Certified correlations of the spin-½ XYZ J₁–J₂ chain

Each site n ∈ ℤ has a spin Sₙ of length ½ (ħ = 1), and

H = Σₙ [SˣₙSˣₙ₊₁ + 0.5 (SʸₙSʸₙ₊₁ + SʸₙSʸₙ₊₂) + 0.8 (SᶻₙSᶻₙ₊₁ + SᶻₙSᶻₙ₊₂) + SˣₙSˣₙ₊₂].

Bound the mean of O = SˣₙSˣₙ₊₁, averaged over n, in every ground state, and then other correlations.

Bounds are rounded outwards (lower ones down, upper ones up). Widths come from the printed bounds.

The spectrum of O runs from −0.25 to 0.25. A matrix-product state of bond dimension χ = 48 has energy at most U = −0.3759 per site. A ground state of H is a trial state for H + tΣₙO, so if that operator's energy is at least L(t), then t⟨O⟩ ≥ L(t) − U.

For t = 2, that operator is the sum of the translates of

K = 1.5 Sˣ₁Sˣ₂ + 1.5 Sˣ₂Sˣ₃ + 0.25 Sʸ₁Sʸ₂ + 0.25 Sʸ₂Sʸ₃ + 0.4 Sᶻ₁Sᶻ₂ + 0.4 Sᶻ₂Sᶻ₃ + Sˣ₁Sˣ₃ + 0.5 Sʸ₁Sʸ₃ + 0.8 Sᶻ₁Sᶻ₃.

The sectors of K begin at −0.5824 for even parity under Π(−1)^(s − m) and −0.5824 for odd. The lowest is a root of 800λ³ − 460λ² − 419λ + 70. So ⟨O⟩ ≥ (−0.583 + 0.3759)/2 ≥ −0.104.

For t = −2, take

K = −0.5 Sˣ₁Sˣ₂ − 0.5 Sˣ₂Sˣ₃ + 0.25 Sʸ₁Sʸ₂ + 0.25 Sʸ₂Sʸ₃ + 0.4 Sᶻ₁Sᶻ₂ + 0.4 Sᶻ₂Sᶻ₃ + Sˣ₁Sˣ₃ + 0.5 Sʸ₁Sʸ₃ + 0.8 Sᶻ₁Sᶻ₃.

The sectors of K begin at −0.575 for even parity and −0.575 for odd. So ⟨O⟩ ≤ (−0.575 + 0.3759)/(−2) ≤ 0.100.

Averaged over translations, any state's density matrix on S₁…S₇ has equal marginals on its first and last six spins. Minimizing the energy over all such matrices, at round values of t picked with hindsight from the optimization below, gives:

t | L(t) | ⟨O⟩
−5 | −0.753 | ≤ 0.076
−2 | −0.394 | ≤ 0.010
−1 | −0.393 | ≤ 0.018
0.5 | −0.415 | ≥ −0.079
1 | −0.447 | ≥ −0.072
2 | −0.573 | ≥ −0.099

With t optimized for each side, and shown rounded, the interval closes as follows. Each row rests on separate certificates, which are not printed. Widths are fractions of the operator's spectral range.

cluster | L(0) | best t (lower, upper) | ⟨O⟩ | width | time
S₁S₂S₃ | −0.57501 | 1.97, −4.27 | −0.102 to 0.047 | 30% | 0.03 s
S₁…S₄ | −0.57501 | 1.97, −4.27 | −0.102 to 0.047 | 30% | 0.04 s
S₁…S₅ | −0.416 | 1.75, −1.9 | −0.088 to 0.013 | 20% | 0.05 s
S₁…S₆ | −0.412 | 1.75, −1.98 | −0.088 to 0.012 | 20% | 0.09 s
S₁…S₇ | −0.400 | 0.86, −2.3 | −0.070 to 0.009 | 16% | 0.7 s

Without any U, S₁…S₇ allows −0.25 to 0.25; with U = −0.24999 (χ = 1), −0.158 to 0.050; with U = −0.324 (χ = 2), −0.116 to 0.028; with U = −0.362 (χ = 4), −0.085 to 0.015.

The same method bounds other means. The last two columns, from the density matrix that gives L(0) and from the trial state, are uncertified.

operator | spectral range | proved on S₁…S₇ | width | at L(0) | trial state
SˣₙSˣₙ₊₁ | 0.5 | −0.070 to 0.009 | 16% | −0.013 | −0.040
SʸₙSʸₙ₊₁ | 0.5 | −0.073 to 0.015 | 18% | −0.015 | −0.042
SᶻₙSᶻₙ₊₁ | 0.5 | −0.071 to 0.011 | 16% | −0.015 | −0.041
SˣₙSˣₙ₊₂ | 0.5 | −0.220 to −0.090 | 26% | −0.172 | −0.134
SʸₙSʸₙ₊₂ | 0.5 | −0.190 to −0.070 | 24% | −0.141 | −0.107
SᶻₙSᶻₙ₊₂ | 0.5 | −0.206 to −0.079 | 25% | −0.155 | −0.119
SˣₙSˣₙ₊₃ | 0.5 | −0.021 to 0.096 | 23% | 0.008 | 0.037
SᶻₙSᶻₙ₊₃ | 0.5 | −0.023 to 0.090 | 23% | 0.009 | 0.033
SʸₙSʸₙ₊₃ | 0.5 | −0.026 to 0.078 | 21% | 0.009 | 0.027

The signs of ⟨SˣₙSˣₙ₊₁⟩, ⟨SʸₙSʸₙ₊₁⟩, ⟨SᶻₙSᶻₙ₊₁⟩, ⟨SˣₙSˣₙ₊₃⟩, ⟨SᶻₙSᶻₙ₊₃⟩ and ⟨SʸₙSʸₙ₊₃⟩ stay open.